Counting the bound states of a sech-type well in four-dimensional hyperbolic space

A particle in four-dimensional hyperbolic space of curvature −1 has H = −∇² + V with V = −20 sech²r + 6 sech⁴r − 6 sech⁶r (ħ²/2m = 1), where r is the distance from a fixed point. How many levels E₀ < E₁ < … lie below the continuum among radial states? Also enclose the highest of them.

Bounds are rounded outwards (lower ones down, upper ones up). Gaps and percentages come from the rounded numbers as printed.

All levels below are those among radial states. Here ∇²ψ = ψ″ + 3ψ′ coth r, with weight sinh³r. Put y = sech²r ∈ (0, 1], so that y′ = −2y tanh r, tanh²r = 1 − y and V = −20y + 6y² − 6y³. The continuum starts at 9/4, which is also the min–max value of any level that doesn't exist.

The Pöschl–Teller potential V₀ = −20y has levels eₙ = 9/4 − (5/2 − 2n)² for n < 5/4, and a continuum from 9/4. Since
  V − V₀ = 6y² − 6y³ = 6y²(1 − y) ≥ 0
min–max gives E₂ ≥ 9/4. So there are at most two levels among radial states.

Take φ = (sech r)^(11/6) and the orthogonal χ = (y − 1/7)φ. Matrix elements are taken as (g, Hh) = ∫(g′h′ + Vgh). Averaging over the normalized φ², ⟨yⁿ⁺¹⟩/⟨yⁿ⟩ = (3n + 1)/(3n + 7), so ⟨y⟩ = 1/7, ⟨y²⟩ = 2/35, ⟨y³⟩ = 2/65, ⟨y⁴⟩ = 1/52 and ⟨y⁵⟩ = 1/76. Then
  (φ, Hφ) = ⟨121/36 − 841y/36 + 6y² − 6y³⟩ = 121/36 − 841/252 + 12/35 − 12/65 = 71/390
  (φ, Hχ) = ⟨−121/252 + 653y/63 − 7027y²/252 + 48y³/7 − 6y⁴⟩ = −121/252 + 653/441 − 7027/4410 + 96/455 − 3/26 = −181/364
  (χ, Hχ) = ⟨121/1764 − 487y/196 + 13253y²/588 − 64441y³/1764 + 54y⁴/7 − 6y⁵⟩ = 121/1764 − 487/1372 + 13253/10290 − 4957/4410 + 27/182 − 3/38 = −642/12103
  ‖χ‖² = ⟨1/49 − 2y/7 + y²⟩ = 1/49 − 2/49 + 2/35 = 9/245
The Ritz values solve (E − 71/390)(E + 1070/741) = 163805/24336, so E₀ ≤ −3117/4940 − √((12049/14820)² + 163805/24336) < −3.349 and E₁ ≤ −3117/4940 + √((12049/14820)² + 163805/24336) < 2.088. That is below 9/4, so the count among radial states is exactly two.

With the same comparison to V₀ = −20y, min–max gives E₁ ≥ 2.

So 2.000 ≤ E₁ ≤ 2.088, a gap of 52% of its binding energy (0.168). Numerically (uncertified) E₁ ≈ 2.0825. On the same scale the lower bound misses it by 49%, and the upper by 3.3%.